The lowest [3,1]Fᵉ level of four electrons on a many-valley donor of charge 10, by projecting the repulsion

In an isotropic effective-mass model, four electrons with spin and valley labels are bound to a fixed charge Z = 10. In the continuum and in effective hartree, H = Σᵢ(pᵢ²/2 − 10/rᵢ) + Σᵢ<ⱼ 1/rᵢⱼ. The sector [3,1]Fᵉ has an orbital function of Young symmetry [3,1] (three electrons can share an orbital, but not four), L = 3 and even parity, with multiplets at E₁ ≤ E₂ ≤ …. Enclose E₁.

Bounds and ranges are rounded outwards (lower ends down, upper ends up), with the blocks' levels rounded down. The shares kept and each step's gap come from the printed numbers.

Without repulsion the orbitals lie at −50/n², and [3,1]Fᵉ begins with 1s²2p4f (two levels) at −115.625. So E₁ ≥ −115.625. As Z → ∞ the lowest level becomes 1s²2p4f. The hydrogenic Slater integrals of 1s²2p4f, in units of Z, are F⁰ = 5/8 for 1s²; F⁰ = 59/243, G¹ = 112/2187 for 1s2p; F⁰ = 122069/1953125, G³ = 704/48828125 for 1s4f; F⁰ = 14713/236196, F² = 4085/413343, G² = 4784/1594323, G⁴ = 1040/531441 for 2p4f.

For a projector P on pair functions, Cauchy–Schwarz gives 1/r₁₂ ≥ P(P r₁₂ P)⁻¹P (Bazley). With a single function this replaces ⟨1/r₁₂⟩ by 1/⟨r₁₂⟩. At Z = 10 the six pairs of 1s²2p4f [3,1]Fᵉ are:
pair | number | ⟨1/r₁₂⟩ | ⟨r₁₂⟩ | share kept
1s² [2]S | 1 | F⁰ = 6.250 | 0.2188 | 73%
1s2p [1,1]P° | 1.5000 | F⁰ − G¹/3 = 2.257 | 0.5381 | 82%
1s2p [2]P° | 0.5000 | F⁰ + G¹/3 = 2.599 | 0.5108 | 75%
1s4f [1,1]F° | 0.1696 | F⁰ − G³/7 = 0.6250 | 1.806 | 89%
1s4f [2]F° | 1.8304 | F⁰ + G³/7 = 0.6250 | 1.806 | 89%
2p4f [1,1]Fᵉ | 0.3305 | F⁰ − F²/5 + 3G²/35 − G⁴/21 = 0.6048 | 1.873 | 88%
2p4f [2]Fᵉ | 0.6695 | F⁰ − F²/5 − 3G²/35 + G⁴/21 = 0.6015 | 1.874 | 89%
Summed over pairs, that keeps 9.98 of a repulsion of 12.8.

Let P cover all pairs from 1s, 2p, 4f, so that an electron outside this set feels no repulsion. Lower all omitted orbitals of each l to the first of them, written for instance ≥3d (Fox). This comparison Hamiltonian splits into blocks. The inner block, with all four in the set, has 30 states, starting at −105.630. The others have infinitely degenerate levels. Here are the lowest few, one for each symmetry of the core, which is named by its largest component:
1s² [2]S + ≥3d, ≥3d: −95.412 − 50/9 − 50/9 ≥ −106.524
1s²2p [2,1]P° + ≥5f: −104.146 − 50/25 ≥ −106.146
1s²2p [3]P° + ≥5f: −103.997 − 50/25 ≥ −105.997
1s²4f [2,1]F° + ≥3p: −97.430 − 50/9 ≥ −102.986
The first undercuts −105.630, so E₁ ≥ −106.524.

Next we add hydrogenic shells or compact orbitals r^(l+j) exp(−20r), j = 0, 1, …, whose one-electron levels are also replaced by lower bounds. Compact (1,1) means one s and one p in all. At each step E₁ lies above the lesser of the two block columns, and below full CI in the same orbitals, all verified in interval arithmetic. Gaps are relative to 12.020, the best CI energy's rise above −115.625, and times leave out the integrals and the other moves.
step | added | states | inner block's lowest level | lowest other block | CI | gap | seconds | other moves tried, and their gaps
1 | 1s, 2p, 4f | 30 | −105.630 | [2]S + ≥3d, ≥3d at −106.524 | −102.837 | 31% | 0.2 | –
2 | compact (1,1) | 108 | −104.509 | [2]S + ≥3d, ≥3d at −105.488 | −102.927 | 21% | 0.04 | 3d, 5f: 22%
3 | 3d, 5f | 776 | −104.561 | [2,1]P° + ≥6f at −104.399 | −103.190 | 11% | 0.2 | compact (2,2,1): 18%
4 | compact (2,2,1) | 2633 | −104.165 | [2,1]P° + ≥6f at −104.002 | −103.318 | 7.0% | 0.5 | 3p, 6f: 8.5%
5 | 3p, 6f | 6747 | −104.070 | [2,1]P° + ≥7f at −103.537 | −103.526 | 4.5% | 1 | compact (3,3,2,1): 4.8%
6 | compact (3,3,2,1) | 21750 | −103.906 | [2,1]P° + ≥7f at −103.372 | −103.577 | 2.7% | 2.8 | 4p, 7f: 4.1%
7 | compact (5,4,3,2) | 57065 | −103.824 | [2,1]P° + ≥7f at −103.290 | −103.605 | 1.8% | 17 | 4p, 7f: 2.4%
Step 3 moves the limiting block's ≥3d to ≥4d for two electrons, worth 50(1/9 − 1/16 + 1/9 − 1/16) = 4.86, and the bound, now set by the inner block, gains 0.927. Thus −103.824 ≤ E₁ ≤ −103.605, from step 7.

These diagnostics are uncertified, and use unrounded values. The last CI state's repulsion of 11.2 comes mainly from the pair symmetries below. The fourth column is the share that the projection misses in each step's own CI state. The last is how far the lowest inner level, whichever state that then is, falls if this symmetry's repulsion is dropped.
symmetry | pairs | repulsion | missed at steps 1–7 | fall
[2]S | 1.00 | 5.92 | 27%, 6.5%, 6.5%, 3.2%, 3.2%, 2.3%, 1.8% | 5.97
[1,1]P° | 1.50 | 2.89 | 18%, 12%, 11%, 5.4%, 3.0%, 1.2%, 0.52% | 3.00
[2]P° | 0.50 | 1.08 | 25%, 15%, 15%, 6.7%, 4.3%, 2.0%, 1.3% | 4.24
[2]F° | 1.83 | 0.804 | 11%, 11%, 0.71%, 0.71%, 0.65%, 0.64%, 0.61% | 0.999
[2]Fᵉ | 0.67 | 0.285 | 11%, 11%, 1.7%, 1.7%, 1.9%, 1.9%, 1.9% | 0.395
[1,1]Fᵉ | 0.33 | 0.141 | 12%, 12%, 1.6%, 1.6%, 1.8%, 1.8%, 1.8% | 0.317
In all 0.15 is missed, 72% of it in [2]S pairs, against a last gap of 0.219. Traces aside, the CI state (in brackets, the inner block's) has 2.000 (2.000) s, 1.000 (1.000) p and 1.000 (1.000) f electrons, and in unscreened orbitals it includes 72% (75%) 1s²2p4f, 23% (20%) 1s²2p5f, 3.1% (2.5%) 1s²3p4f and 0.96% (0.64%) 1s²3p5f.

A core with L = 0 and even parity can't couple with a free electron to Fᵉ. The [3,1]Fᵉ continuum starts at the lowest [2,1]P° level of three electrons, which a separate calculation puts in [−102.11, −102.10]. So E₁ is bound by 1.49 to 1.73. With the inner block's next level in place of its lowest, the lower bound on E₂ first clears −103.605 at step 7, with −103.558, which proves E₂ − E₁ ≥ 0.047.

Beyond first order, Δ = E₁ + (37/32)Z² − 1.27879Z lies in [−0.987, −0.767]. Projection and CI at other charges give:
Z = 6 (1s, 2p–3p, 3d, 4f–7f + 14 compact): E₁ in [−34.856, −34.747], Δ in [−0.904, −0.794]
Z = 18 (1s, 2p–3p, 4f–5f + 14 compact): E₁ in [−352.805, −352.331], Δ in [−1.199, −0.724]